Quantum free energy of a tilted quartic well at T = 1/2

With ħ and Boltzmann's constant 1, H = p²/2 + V on the whole line, and V = 4x⁴ + (1/2)x² + x. Bound F = −T ln Z, where Z = tr e^(−H/T).

Bounds are rounded outwards (lower ones down, upper ones up), and the gaps between them come from the printed numbers, unless stated otherwise.

Take a Gaussian state centred at −3/25 with variances 4/25 in x and 11/7 in p. By Wick, ⟨x⁴⟩ ≈ 0.0908314 and ⟨x²⟩ ≈ 0.1744, so ⟨H⟩ ≈ 0.78571 + 0.36333 + 0.08720 − 0.12000 ≈ 1.11624. The variances' product is (n + ½)² = 44/175, and that Bose occupation n gives the entropy S = (n + 1)ln(n + 1) − n ln n ≈ 0.01077. Any state has ⟨H⟩ − TS ≥ F (Gibbs–Bogoliubov), so F ≤ 1.1109.

Oscillator states |n⟩ of frequency 25/8 about −1/8 have ⟨H⟩ ≈ 0.61440n² + 2.4569n + 1.1122, whose lowest values are 1.112, 4.184, 8.484, 14.013, 20.770. By Peierls's inequality their Boltzmann factors sum to at most Z, so all those with n ≤ 39 together give F ≤ 1.1112.

From below, V = (5/2)x² + x − 1/4 + P with P = 4(x² − 1/4)² ≥ 0. Dropping P lowers every level, and leaves a harmonic well with floor −7/20 at −1/5 and ω² = 5. The floor plus T ln(2 sinh(ω/2T)), about −0.35000 + 1.11229, gives F ≥ 0.7622.

Golden–Thompson, tr e^(A+B) ≤ tr e^A e^B, puts F above its classical value: Z ≤ √(T/2π) ∫e^(−V/T). The first factor is 0.282095, and interval arithmetic puts the integral at most 1.1816, so F ≥ 0.5493. Keeping ω²(x + 1/6)²/2 with the kinetic energy, for ω = 8/3, Mehler's kernel gives Z ≤ √(ω/(2π sinh(ω/T))) ∫exp((κ(x + 1/6)² − V)/T) with κ = ω²/2 − Tω tanh(ω/2T) ≈ 2.235. The first factor is 0.06402, and with κ unrounded the integral is at most 2.1621, so F ≥ 0.9887.

Jensen's inequality for paths about their centroid (Feynman–Hibbs) smears V with variance 1/(12T) = 1/6 into 4x⁴ + (9/2)x² + x + 5/12. The same formula then bounds Z from below, with an integral of at least 0.265676, so F ≤ 1.2955. Binding paths to their centroid with frequency ω = 3 (Feynman–Kleinert) cuts the variance to v = (T/ω²)(u coth u − 1) ≈ 0.111939, where u = ω/2T, and adds T ln(sinh u/u) − ω²v/2 ≈ 0.0992. The potential is then about 4x⁴ + 3.187x² + x + 0.3055. Unrounded, it gives an integral of at least 0.3879, so F ≤ 1.1063.

Another split, picked for its gap in a larger basis, is V = (13/2)x² + x − 9/4 + P with P = 4(x² − 3/4)². Now keep P, and let Π project on the harmonic well's lowest states. The levels of ΠHΠ bound F from above. Replacing P by the smaller PΠ(ΠPΠ)⁻¹ΠP (Bazley–Fox) bounds it from below, and changes only finitely many harmonic levels, so the rest sum exactly. Gaps are relative to the estimated mean energy above V's minimum, Δ ≈ 1.33.
states | F ≥ | F ≤ | gap/Δ | time
2 | 1.082 | 1.139 | 4.3% | <0.01 s
4 | 1.085 | 1.100 | 1.1% | <0.01 s
6 | 1.08758 | 1.08793 | 0.026% | <0.01 s
8 | 1.08765 | 1.08782 | 0.013% | <0.01 s
12 | 1.0876705 | 1.0876718 | 9.8×10⁻⁵% | <0.01 s
16 | 1.0876708 | 1.0876710 | 1.5×10⁻⁵% | <0.01 s
With 8 states the first levels lie in [1.0891, 1.0893], [4.0106, 4.0110], [7.75, 7.77], [12.01, 12.07], [16.67, 16.79]. With the first split, 12 states would leave an unrounded gap of 0.0044% of Δ.

These are the bounds on F over a range of temperatures, with each simple method's parameters chosen anew.
T | harmonic: F ≥ | classical: F ≥ | Mehler: F ≥ | 16 states | Gaussian: F ≤ | Peierls: F ≤ | Hibbs: F ≤ | Kleinert: F ≤
2 | 0.066 | 0.361 | 0.553 | [0.607, 0.608] | 0.677 | 0.662 | 0.619 | 0.612
1 | 0.655 | 0.675 | 0.963 | [1.035, 1.036] | 1.069 | 1.067 | 1.080 | 1.047
1/2 | 0.762 | 0.549 | 0.988 | [1.087, 1.088] | 1.111 | 1.112 | 1.296 | 1.107
1/4 | 0.768 | 0.334 | 0.950 | [1.089, 1.090] | 1.112 | 1.112 | 2.175 | 1.111
1/8 | 0.768 | 0.142 | 0.902 | [1.089, 1.090] | 1.112 | 1.112 | 6.131 | 1.112